An electron in a ring with a magnetic field: local-energy bounds

In effective atomic units, H = ½(−i∇ + A)² acts in the 2D continuum region 2 < r < 4, with ψ = 0 on both walls. The vector potential A_φ = ½r describes a uniform field B = 1. States go as e^(imφ). Bound E, the lowest level with m = −1, from both sides. Levels are counted within that sector.

Bounds, including intermediate ones, are rounded outwards (lower ones down, upper ones up). Gaps and shortfalls come from the printed numbers.

Here ½(m/r + A_φ)² = 0.5/r² − 0.5 + 0.125r². Since −0.5 + 0.125r² ≥ 0, and the lowest level without it is at least 1.277, E ≥ 1.277.

Put r = 2 + 2x and write the radial function as f(x). On 0 < x < 1,
  Hf = [−(1 + 2x + x²)f″ − (1 + x)f′ + (1 + 8x + 20x² + 16x³ + 4x⁴)f]/(8 + 16x + 8x²).
The boundary conditions are f(0) = 0 and f(1) = 0. If f > 0 inside, E lies between the extremes of the local energy e = Hf/f (Barta). For e to stay finite, f needs f″(0) = −f′(0) and f″(1) = −½f′(1).

For f = a₀ + a₁x + a₂x² + a₃x³ + a₄x⁴ that means a₀ = 0, a₁ + 2a₂ = 0, a₀ + a₁ + a₂ + a₃ + a₄ = 0 and a₁ + 6a₂ + 15a₃ + 28a₄ = 0, so f = 26x − 13x² − 32x³ + 19x⁴ = x(1 − x)(26 + 13x − 19x²). Then e = (270 + 769x + 909x² + 524x³ − 68x⁴ − 252x⁵ − 76x⁶)/(208 + 520x + 264x² − 200x³ − 152x⁴), which is least at x = 0 and greatest at x = 1, so 135/104 ≤ E ≤ 3.24375.

Degree 5 allows:
  f = x(1 − x)(14 + 7x − 22x² + 9x³) = 14x − 7x² − 29x³ + 31x⁴ − 9x⁵,
  f′ = 14 − 14x − 87x² + 124x³ − 45x⁴,
  f″ = −14 − 174x + 372x² − 180x³,
  (8 + 16x + 8x²)·Hf = 216x + 196x² − 232x³ − 208x⁴ − 172x⁵ + 56x⁶ + 200x⁷ − 20x⁸ − 36x⁹,
  e = (54 + 103x + 45x² − 7x³ − 50x⁴ − 36x⁵ + 14x⁶ + 9x⁷)/(28 + 70x + 12x² − 56x³ − 8x⁴ + 18x⁵).
Expand both polynomials in x^j(1 − x)^(7 − j):
j | numerator | denominator | ratio
0 | 54 | 28 | 1.929
1 | 481 | 266 | 1.808
2 | 1797 | 1020 | 1.762
3 | 3653 | 2034 | 1.796
4 | 4322 | 2268 | 1.906
5 | 2901 | 1416 | 2.049
6 | 985 | 464 | 2.123
7 | 132 | 64 | 2.063
The denominators are positive, so f has no other zero and e is a weighted mean of the ratios. Rows 2 and 6, rounded outwards, prove 1.761 ≤ E ≤ 2.123. Subdivision sharpens that to 1.812 ≤ E ≤ 2.080, with e least near x = 0.24.

Degree 10 does better:
  f = x(1 − x)(582 + 291x − 893x² − 56x³ + 601x⁴ − 48x⁵ − 336x⁶ + 206x⁷ − 39x⁸) = 582x − 291x² − 1184x³ + 837x⁴ + 657x⁵ − 649x⁶ − 288x⁷ + 542x⁸ − 245x⁹ + 39x¹⁰,
  f′ = 582 − 582x − 3552x² + 3348x³ + 3285x⁴ − 3894x⁵ − 2016x⁶ + 4336x⁷ − 2205x⁸ + 390x⁹,
  f″ = −582 − 7104x + 10044x² + 13140x³ − 19470x⁴ − 12096x⁵ + 30352x⁶ − 17640x⁷ + 3510x⁸,
  (8 + 16x + 8x²)·Hf = 8850x + 13245x² − 17792x³ − 28630x⁴ + 19850x⁵ + 20459x⁶ − 16972x⁷ − 1595x⁸ + 3010x⁹ − 2185x¹⁰ + 2932x¹¹ − 972x¹² − 356x¹³ + 156x¹⁴,
  e = (8850 + 22095x + 4303x² − 24327x³ − 4477x⁴ + 15982x⁵ − 990x⁶ − 2585x⁷ + 425x⁸ − 1760x⁹ + 1172x¹⁰ + 200x¹¹ − 156x¹²)/(4656 + 11640x + 2168x² − 12408x³ − 3232x⁴ + 8784x⁵ + 1352x⁶ − 4112x⁷ + 296x⁸ + 1024x⁹ − 312x¹⁰).
Expand both polynomials in x^j(1 − x)^(12 − j):
j | numerator | denominator | ratio
0 | 8850 | 4656 | 1.900773
1 | 128295 | 67512 | 1.900329
2 | 831448 | 437504 | 1.900435
3 | 3180928 | 1673792 | 1.900432
4 | 7996640 | 4207976 | 1.900353
5 | 13921304 | 7325152 | 1.900480
6 | 17230980 | 9065176 | 1.900788
7 | 15312629 | 8055632 | 1.900860
8 | 9729158 | 5119008 | 1.900594
9 | 4328515 | 2277384 | 1.900652
10 | 1285196 | 676032 | 1.901088
11 | 229489 | 120736 | 1.900750
12 | 18732 | 9856 | 1.900568
Rows 1 and 10, rounded outwards, prove 1.900328 ≤ E ≤ 1.901088. Subdivision sharpens that to 1.900431 ≤ E ≤ 1.900801, with e least near x = 0.19.

The next level in the sector is Δ ≈ 3.75 higher. Polynomials fitted to flatten e about a numerical solution's energy, checked exactly, give:
degree | lower | upper | gap/Δ | seconds
6 | 1.84 | 1.98 | 0.037 | 0.008
8 | 1.8985 | 1.9027 | 0.0011 | 0.01
10 | 1.900602 | 1.900625 | 6.1e-6 | 0.02
12 | 1.9006127 | 1.9006142 | 4.0e-7 | 0.02

At E ≈ 1.901 the eigenfunction's series begins x − 0.5x² − 2.03x³ + 1.43x⁴ + 1.15x⁵, and f/582 begins x − 0.5x² − 2.03x³ + 1.44x⁴ + 1.13x⁵. The printed f of degree 10 has ⟨r⟩ ≈ 2.950, against 2.950 for the eigenfunction (both uncertified). Its bounds are 9.9e-5 Δ apart, while its mean energy agrees with E to 1e-8 Δ. The comparison bound falls short of the best upper bound by 0.17 Δ (potential's minimum).

Local-energy bounds on the same level with ∂ψ/∂r = −σψ at r = 4:
σ | lower | upper
0 | 1.2203 | 1.2204
0.2 | 1.2934 | 1.2935
2 | 1.6101 | 1.6102
∞ (ψ = 0) | 1.9006 | 1.9007